Young-diagram inequalities for the SU(3) four-leg ladder

For each n ∈ ℤ, the sites aₙ, bₙ, cₙ and dₙ have three states (colours), P swaps two sites, and

H = Σₙ [P(aₙ, aₙ₊₁) + P(bₙ, bₙ₊₁) + P(cₙ, cₙ₊₁) + P(dₙ, dₙ₊₁) + P(aₙ, bₙ) + P(bₙ, cₙ) + P(cₙ, dₙ)].

Bound the ground-state energy per cell, e, in exact rationals.

Bounds are rounded outwards (lower ones down, upper ones up), but values after ≈ are rounded to the nearest. The gap and percentages come from the printed bounds.

Averaged over n, let x = ⟨P(aₙ, aₙ₊₁) + P(dₙ, dₙ₊₁)⟩/2, y = ⟨P(bₙ, bₙ₊₁) + P(cₙ, cₙ₊₁)⟩/2, z = ⟨P(aₙ, bₙ) + P(cₙ, dₙ)⟩/2 and u = ⟨P(bₙ, cₙ)⟩, so that e = 2x + 2y + 2z + u. A block here is two groups of sites, with one coupling inside each and one between them. The sum P(A) of all swaps in a group equals Σ(column − row) over the boxes of its Young diagram, which has at most three rows and is written by row lengths. The swaps across are P(A; B) = P(A ∪ B) − P(A) − P(B), and α⊗β → γ gives the diagrams of A, B and A ∪ B. A block's lowest level, averaged over its images under the lattice's symmetries, is a linear inequality on the means, and a linear program combines these.

Single bonds give x ≥ −1, y ≥ −1, z ≥ −1 and u ≥ −1, so e ≥ −2 − 2 − 2 − 1 = −7. Such blocks of three gain nothing in x, y, z and u alone.

Blocks of four sites:
- P(a₁, b₂; b₁, a₂) is least for [11]⊗[2] → [211], at −2 + 1 − 1 = −2, tied with [2]⊗[11] → [211] and [2]⊗[2] → [22], so x + y + 2z ≥ −2 (the last optimum had −4).
- P(b₁, c₂; c₁, b₂) is least for [11]⊗[2] → [211], at −2 + 1 − 1 = −2, tied with [2]⊗[11] → [211] and [2]⊗[2] → [22], so y + u ≥ −1 (was −2).
Then e = x + (x + y + 2z) + (y + u) ≥ −1 − 2 − 1 = −4. An optimal point is x = −1, y = −1, z = 0, u = 0. Such blocks of five or six gain nothing in x, y, z and u alone.

All two-group blocks of up to six among nine consecutive sites (ordered a₁, b₁, c₁, d₁, a₂, …), with 16 unknowns, stay at −4.

From above, take products of antisymmetrized blocks. A swap is −1 inside one, and between blocks its mean is the chance of equal colours. Periods of 1, 2 and 3 cells were searched.
- Single sites, repeated every two cells: give colour 1 to a₁, c₁, b₂, d₂ and colour 2 to b₁, d₁, a₂, c₂. Then x = 0, y = 0, z = 0 and u = 0, so e ≤ 0.
- Pairs, repeated every three cells: antisymmetrize a₁a₂ in colours {1, 2}, d₁d₂ in colours {2, 3}, b₂b₃ in colours {1, 2} and c₂c₃ in colours {2, 3}; give colour 1 to c₁, d₃ and colour 3 to b₁, a₃. Then x = (−2×1 + 4×0)/6 = −1/3, y = (4×0 − 2×1)/6 = −1/3, z = (4×0 + 2×1/2)/6 = 1/6 and u = (0 + 2×1/4)/3 = 1/6, so e ≤ −5/6 ≈ −0.8333.
- Up to three sites, repeated every three cells: antisymmetrize a₁b₁c₁ in a singlet, d₁c₂d₂ in a singlet, a₂b₂a₃ in a singlet and b₃c₃d₃ in a singlet. Then x = (4×1/3 − 2×1)/6 = −1/9, y = 1/3, z = (−4×1 + 2×1/3)/6 = −5/9 and u = (−2×1 + 1/3)/3 = −5/9, so e ≤ −11/9 ≈ −1.2222.

Numerically, weighted clusters of 9 sites certify e ≥ −3.758 (0.4 s for the best cluster tried), and a matrix-product state of bond dimension 32 certifies e ≤ −2.416 (7 s). The gap between the rational bounds −4 and −11/9 is 2.778, about 58% of the best upper bound's depth below the infinite-temperature energy of 7/3.

The matrix-product state has x = −0.413, y = −0.119, z = −0.391 and u = −0.571 (uncertified).

With coupling J on the u bonds, e = 2x + 2y + 2z + Ju. Other blocks then matter too:
- P(a₁, b₂, a₃; a₂) is least for [21]⊗[1] → [211], at −2 − 0 = −2, so 2x + z ≥ −2.

J | optimal x, y, z, u | e ≥
0 to 4/3 | −1, −1, 0, 0 | −4
4/3 to 4 | −2/3, 0, −2/3, −1 | −8/3 − J